Conditions for an energy difference from 2-RDM bounds: the valence electrons of AsO at 1.39 Å

AsO, with its nuclei 1.39 Å apart along z. We keep 11 electrons in 8 localized ROHF/def2-TZVP orbitals of the doublet, and freeze the other 30. Filled in the mean field: 1 = σ(As–O), 2 = sp(O), 3 = s(As), 4 = πx(As–O), 5 = πy(As–O). Half filled: 6 = πx*(As–O). Empty: 7 = πy*(As–O), 8 = σ*(As–O).

H = Σ h_pq E_pq + ½ Σ (pq|rs)(E_pq E_rs − δ_qr E_ps), where E_pq = a_p†a_q + b_p†b_q, and a and b annihilate up and down electrons. Our bounds are for this finite model, defined by these rounded integrals, with h_pq = h_qp, (pq|rs) = (qp|rs) = (rs|pq) and all others zero. Repulsion integrals under 12 were replaced by their mean field. All energies are in millihartree.
h11 = −6830, h22 = −5905, h33 = −3738, h44 = −5651, h55 = −5510, h66 = −3584, h77 = −4025, h88 = −4039, h12 = −195, h13 = −142, h18 = 844, h23 = 46, h28 = 41, h38 = −472, h46 = 732, h57 = 939
(11|11) = 893, (11|22) = 598, (11|33) = 327, (11|44) = 671, (11|55) = 652, (11|66) = 368, (11|77) = 439, (11|88) = 538, (22|22) = 868, (22|33) = 237, (22|44) = 627, (22|55) = 599, (22|66) = 309, (22|77) = 388, (22|88) = 408, (33|33) = 481, (33|44) = 287, (33|55) = 293, (33|66) = 380, (33|77) = 368, (33|88) = 350, (44|44) = 644, (44|55) = 566, (44|66) = 347, (44|77) = 391, (44|88) = 446, (55|55) = 603, (55|66) = 328, (55|77) = 413, (55|88) = 439, (66|66) = 367, (66|77) = 335, (66|88) = 338, (77|77) = 391, (77|88) = 369, (88|88) = 411
(12|12) = 28, (14|14) = 101, (15|15) = 98, (17|17) = 20, (18|18) = 104, (24|24) = 62, (25|25) = 55, (26|26) = 17, (27|27) = 29, (28|28) = 15, (35|35) = 14, (36|36) = 76, (37|37) = 65, (38|38) = 43, (45|45) = 28, (46|46) = 69, (48|48) = 26, (57|57) = 107, (58|58) = 27, (67|67) = 18, (68|68) = 18, (78|78) = 26
(11|12) = −37, (11|18) = −172, (11|23) = −12, (11|38) = 78, (11|46) = −115, (11|57) = −142, (22|12) = 52, (22|18) = −131, (22|28) = 37, (22|38) = 53, (22|46) = −155, (22|57) = −193, (33|12) = −23, (33|18) = 31, (33|28) = −30, (33|38) = −28, (33|46) = 44, (33|57) = 50, (44|12) = 19, (44|18) = −124, (44|38) = 60, (44|46) = −125, (44|57) = −135, (55|12) = 15, (55|18) = −112, (55|38) = 59, (55|46) = −99, (55|57) = −140, (66|28) = −19, (66|46) = 12, (77|18) = −31, (77|28) = −16, (77|38) = 23, (77|46) = −20, (77|57) = −24, (88|12) = −19, (88|18) = −61, (88|28) = −12, (88|38) = 30, (88|46) = −37, (88|57) = −46
(12|46) = −20, (12|57) = −26, (13|38) = 13, (14|16) = −25, (14|24) = 42, (14|26) = −26, (14|36) = 20, (14|48) = −14, (14|68) = 28, (15|17) = −31, (15|25) = 38, (15|27) = −34, (15|37) = 22, (15|78) = 38, (16|24) = −17, (16|48) = 13, (17|25) = −21, (17|27) = 13, (17|58) = 18, (18|28) = −15, (18|38) = −13, (18|46) = 62, (18|57) = 80, (24|26) = −31, (25|27) = −38, (27|78) = −13, (28|46) = −12, (28|57) = −14, (34|36) = 27, (35|37) = 29, (36|48) = 13, (37|58) = 15, (37|78) = 17, (38|46) = −13, (38|57) = −14, (46|57) = 69

Let Δ be the energy of the lowest quartet with 11 electrons less that of the lowest doublet with 11, which is a spin gap within these orbitals. The difference of two lower bounds only estimates Δ. A rigorous window takes each lower bound against the other state's upper bound, so its width is the sum of the two gaps. Which conditions narrow it? The variational 2-RDM (two-electron reduced density matrix) lower bound, or bootstrap, is a semidefinite program. Its unknowns are the one- and two-body moments (expectation values), and it minimizes ⟨H⟩ under conditions that the true state meets. The moments that it finds, the minimizer, need not be those of any state. They can be taken real, and averaged over spin rotations and the changes of orbitals' signs that leave H unchanged. For an open shell, averaging over rotations makes the program smaller but the bound weaker. We start with the sum rules ⟨N⟩ = 11, ⟨E_pq N⟩ = 11⟨E_pq⟩ and ⟨S²⟩ = ¾ for the doublet, or ⟨N⟩ = 11, ⟨E_pq N⟩ = 11⟨E_pq⟩ and ⟨S²⟩ = 15/4 for the quartet, and with ⟨O†O⟩ ≥ 0 for every O that removes two electrons (the P condition), adds two (Q) or moves one (G). At each step we try further conditions, going on to larger ones, up to a limit, if none gains much. We shortlist them by their results, and from that list keep for both states the cheapest that narrows the window at least nine tenths as much as the best. Where a cost differs between the states we give the larger.

For orbital 1, say, n1 = E11, m1 = 2 − n1, q1 = n1 − 1, S1 is its spin, and z1, s1 and d1 project on zero, single and double occupation. Numbers are computed in floating point unless they are called proved. Proved bounds are rounded outwards. Unproved energies and gains can be off by 1 in their last digit, as we round them so that they add up. Working uses the printed numbers, an expectation value given without working uses the unrounded moments, and a 0 may be a small number rounded.

The upper bounds come from trial states. Their main configurations are given as the number of electrons in each orbital, with their weights rounded down.
With 11 electrons, the lowest doublet eigenvector is at −33457.616, with 22222100 94.9%, 22220120 1.3%, 22211210 1.0%, 12221111 0.50%, 22022120 0.39%, 22221110 0.32%.
With 11 electrons, the lowest quartet eigenvector is at −33229.979, with 22221110 96.4%, 22211210 1.3%, 22121111 0.93%, 12221111 0.53%, 12222101 0.18%, 21221111 0.10%.
They put Δ at 227.637.

Step 1. P, Q and G leave gaps of 7.367 and 20.544. So the difference of the two lower bounds has an error of −13.177, and the window on Δ has width 27.911.

We look at the doublet. We show a few of the moments, rounded, in units of 10⁻⁴. We mostly pick ones that differ a lot from the trial state's, or that a test below depends on.
moment | meaning | trial state | minimizer
d7 | πy*(As–O) doubly occupied | 195 | 259
n7 | electrons in πy*(As–O) | 608 | 995
q6 | excess electrons in πx*(As–O) | 173 | −45
S5·S6 | spin correlation of πy(As–O) and πx*(As–O) | −3 | −197
S6·S7 | spin correlation of πx*(As–O) and πy*(As–O) | 2 | 217
E81² | a pair from σ(As–O) to σ*(As–O) | −677 | −909
E74E65 | electrons from πx(As–O) to πy*(As–O) and from πy(As–O) to πx*(As–O) | 729 | 1242
Against the trial state, the minimizer changes the terms of H that move no electrons by +10.25. Among the others, it saves most on moving two electrons from πx(As–O) and πy(As–O) to πx*(As–O) and πy*(As–O) (−4.76), then a pair from σ(As–O) to σ*(As–O) (−2.42), then an electron from πx(As–O) to πx*(As–O) (−1.72).

To find the numbered tests, we scan thousands of simple inequalities at the minimizer, and pick a few that it breaks, favouring short ones with a large estimated gain.

(1) The spin of πx*(As–O) can couple to πy*(As–O) only while that holds one electron, and S6·S7 is −¾ in a singlet and ¼ in a triplet. So S6·S7 ≤ ¼ s7.
⟨¼ s7 − S6·S7⟩ = ¼(477) − 217 ≈ −98, which is impossible. The trial state gives 52.

We look at the quartet. The unit is now 10⁻³.
moment | meaning | trial state | minimizer
q5 | excess electrons in πy(As–O) | 3 | 590
q6 | excess electrons in πx*(As–O) | 14 | −41
s5 | πy(As–O) singly occupied | 997 | 405
m4q5 | holes in πx(As–O) times excess electrons in πy(As–O) | 0 | 235
E75 | an electron from πy(As–O) to πy*(As–O) | 0 | −29
Against the trial state, the minimizer changes the terms of H that move no electrons by +74.08. Among the others, it saves most on moving an electron from πy(As–O) to πy*(As–O) (−20.97), then an electron from σ(As–O) to s(As) (−18.98), then an electron from σ(As–O) to sp(O) (−16.71).

(2) X = m4 − q6, or 3 less the electrons in πx(As–O) and πx*(As–O), takes integer values, so X² ≥ X.
⟨X⟩ = ⟨m4 − q6⟩ = 282 − (−41) = 323
⟨X²⟩ = ⟨1 + m4 + 2 z4 − s6 − 2 m4q6⟩ = 1000 + 282 + 2(2) − 958 − 2(40) = 248
⟨½X(X − 1)⟩ = ½(248) − ½(323) = −37.5, which is impossible. The trial state gives 0.2.

(3) An odd number of electrons in πx(As–O) and πy(As–O) leaves a net spin. With Y = m4 − q5 − 2 q6 and T = S4 − S5, Y + 2Tz is odd, so its square is at least 1, and averaging over rotations gives 3Y² + 4T² ≥ 3.
⟨Y²⟩ = ⟨5 + m4 + 2 z4 − s5 − 4 s6 − 2 m4q5 − 4 m4q6 + 4 q5q6⟩ = 5000 + 282 + 2(2) − 405 − 4(958) − 2(235) − 4(40) + 4(−58) = 187
⟨T²⟩ = ⟨¾ s4 + ¾ s5 − 2 S4·S5⟩ = ¾(277) + ¾(405) − 2(11) = 489.5
⟨3Y² + 4T² − 3⟩ = 3(187) + 4(489.5) − 3000 = −481, which is impossible. The trial state gives 61.

Erdahl's T1 condition is ⟨O†O + OO†⟩ ≥ 0 for any sum O of products of three annihilators. The three-body terms cancel. T2 is like T1, but for products of a creator followed by two annihilators. Braces limit O to some orbitals. Three sets in braces give the orbitals for each of O's three factors. Doublet or quartet limits O to that spin. We can ask that a few orbitals have a positive reduced density matrix, with only the electron numbers and spins that the other orbitals can complete. Its higher moments are new unknowns, shared with any other condition on those orbitals.
A condition's cost is its number of Lagrange multipliers: one for an equation or inequality, and r(r + 1)/2 for each spin block with r rows, which makes 6304 for P, Q and G. Its gain is the rise in the bound when we add it and solve again.
To search for good orbitals for a type of condition, we estimate the gains of many choices for one state, solve with up to three of the most promising, and list the best for that state. Other candidates may just take the orbitals of a numbered test. In all we solve with 14 conditions, and list 11.
condition | cost | doublet's gain | quartet's gain | error | width
(3) alone | 1 | 0.000 | 1.943 | −11.234 | 25.968
(2) alone | 1 | 0.018 | 1.824 | −11.371 | 26.069
density matrix of {6,7} | 15 | 0.092 | 3.647 | −9.622 | 24.172
(2) for every choice of orbitals | 28 | 0.018 | 4.883 | −8.312 | 23.010
(1) for every choice of orbitals | 56 | 0.120 | 0.139 | −13.158 | 27.652
(3) for every choice of orbitals | 168 | 0.000 | 4.561 | −8.616 | 23.350
density matrices of {3,6,8}, {3,7,8}, {5,7,8} and {6,7,8} | 416 | 0.691 | 7.855 | −6.013 | 19.365
T2 on {6,7,8} | 423 | 0.036 | 2.625 | −10.588 | 25.250
T1 on {6,7}{3,4,5}{4,5,6,7} | 451 | 0.273 | 5.839 | −7.611 | 21.799
density matrix of {1,3,7,8} | 847 | 1.404 | 8.359 | −6.222 | 18.148
quartet T2 on {3,5,7,8}†{3,5,7}{1,2,5,7,8} | 1176 | 1.046 | 0.000 | −14.223 | 26.865
We keep the density matrix of {1,3,7,8}, and the gaps become 5.963 and 12.185.

Step 2. The quartet has the larger gap.
moment | meaning | trial state | minimizer
q5 | excess electrons in πy(As–O) | 3 | 441
q6 | excess electrons in πx*(As–O) | 14 | −9
s5 | πy(As–O) singly occupied | 997 | 556
m3q6 | holes in s(As) times excess electrons in πx*(As–O) | 0 | 10
E75 | an electron from πy(As–O) to πy*(As–O) | 0 | −54

The negative eigenvalues of the whole T1 matrix, over spin orbitals, add up to −136 in those units, with most weight on products of the orbitals 466 (9%), 577 (8%), 358 (8%) and 366 (7%). Those of T2 add up to −327, led by 8†66 (6%), 8†67 (5%), 7†46 (4%) and 6†38 (4%).

(4) An odd number of electrons in s(As) and πx(As–O) leaves a net spin. With Y = m3 + m4 − 2 q6 − 1 and T = S3 − S4, Y + 2Tz is odd, so 3Y² + 4T² ≥ 3.
⟨Y²⟩ = ⟨5 − m3 − m4 + 4 q6 + 2 z3 + 2 z4 − 4 s6 + 2 m3m4 − 4 m3q6 − 4 m4q6⟩ = 5000 − 118 − 302 + 4(−9) + 2(5) + 2(2) − 4(981) + 2(11) − 4(10) − 4(19) = 540
⟨T²⟩ = ⟨¾ s3 + ¾ s4 − 2 S3·S4⟩ = ¾(108) + ¾(299) − 2(1) ≈ 303
⟨3Y² + 4T² − 3⟩ = 3(540) + 4(303) − 3000 = −168, which is impossible. The trial state gives 171. Mixing in 168/339 ≈ 50% of the trial state would repair it, so alone it can close at most that much of the gap.

(5) An orbital that is empty or doubly occupied acts as a spin ½ (Anderson's pseudospin), which adding a pair flips. W = ¼[(n6 − 1)(n8 − 1) − (E68² + E86²)] is a product of the pseudospins of πx*(As–O) and σ*(As–O). It is ¼ or −¾ if neither is singly occupied, and otherwise 0. So W ≤ ¼(1 − s6).
⟨¼(1 − s6) − W⟩ = ⟨¼ + ¼ q6 − ¼ s6 − ¼ q6n8 + ½ E86²⟩ = 250 + ¼(−9) − ¼(981) − ¼(22) + ½(−2) = −4, which is impossible. The trial state gives 7.1. So alone it can close at most 4/11.1 ≈ 36% of the gap.

We solve with 25 conditions, and list 11. From a long list like this one we also drop some at random, but never the best of all for that state.
condition | cost | doublet's gain | quartet's gain | error | width
(4) alone | 1 | 0.000 | 0.238 | −5.984 | 17.910
(5) alone | 1 | 0.000 | 0.067 | −6.155 | 18.081
density matrix of {6,8} | 15 | 0.000 | 0.231 | −5.991 | 17.917
T1 on {5,6}{3,6,7}{3,6,7} | 130 | 0.322 | 0.069 | −6.475 | 17.757
(4) for every choice of orbitals | 168 | 0.000 | 0.293 | −5.929 | 17.855
T2 on {4,6,8} | 423 | 0.000 | 0.152 | −6.070 | 17.996
density matrix of {1,4,6,8} | 847 | 0.601 | 2.408 | −4.415 | 15.139
density matrices of {1,3,6,8} and {1,4,6,8} | 1694 | 0.912 | 3.758 | −3.376 | 13.478
T1 on {3,4,5,6,7,8} | 2695 | 0.548 | 1.306 | −5.464 | 16.294
T1 on {6,7,8}{1,3,4,5,6}{3,4,5,6,7} | 3899 | 0.344 | 1.802 | −4.764 | 16.002
T1 on {1,3,4,5,6,7,8} | 6958 | 0.785 | 2.158 | −4.849 | 15.205
We keep the density matrices of {1,3,6,8} and {1,4,6,8}, and the gaps become 5.051 and 8.427.

Step 3. The quartet has the larger gap. The unit is now 10⁻⁴.
moment | meaning | trial state | minimizer
m4 | holes in πx(As–O) | 148 | 2490
q5 | excess electrons in πy(As–O) | 29 | 3523
s5 | πy(As–O) singly occupied | 9966 | 6453
E21 | an electron from σ(As–O) to sp(O) | 42 | 249
E75 | an electron from πy(As–O) to πy*(As–O) | −2 | −369

We solve with 8 conditions, and list 5.
condition | cost | doublet's gain | quartet's gain | error | width
density matrices of {3,6,7}, {4,6,7}, {5,6,7} and {6,7,8} | 416 | 0.484 | 0.398 | −3.462 | 12.596
density matrix of {4,5,6,7} | 847 | 0.771 | 1.669 | −2.478 | 11.038
quartet T2 on {1,2,3,4,8}†{1,3,6,8}{2,3,6,8} | 1275 | 0.108 | 0.012 | −3.472 | 13.358
T1 on {4,6}{5,7,8}{1,2,3,5,7} | 1678 | 0.285 | 0.743 | −2.918 | 12.450
T1 on {1,3,4,5,6,7,8} | 6958 | 0.543 | 0.919 | −3.000 | 12.016
We keep the density matrix of {4,5,6,7}, and the gaps become 4.280 and 6.758.

In one more step we find no promising test that differs much from the earlier ones. We solve with 6 conditions, but the one that we would keep narrows the window by only 8%. We stop without it.

T2′ extends T2 by letting each of its two squares add its own single annihilators, on any of the same orbitals, to O.
For comparison, P, Q and G would leave 5.830 and 10.258 with all of T1 at a cost of 15792, or 0.420 and 7.757 with all of T2′ at a cost of 164856.

For the member of the multiplet with Sz = S, which S₊ annihilates, instead of the average over rotations, P, Q and G alone would cost 18200 and leave an energy gap of 4.650 for the doublet and 1.519 for the quartet.

For the conditions that we kept, the Lagrange multipliers write H as a constant plus terms with nonnegative expectation values (a sum-of-squares certificate, too long to print). Rounding them and the trial states, checking in exact arithmetic and rounding the result outwards proves −33461.897 ≤ E(doublet) ≤ −33457.616 and −33236.738 ≤ E(quartet) ≤ −33229.979.
So 220.878 ≤ Δ ≤ 231.918.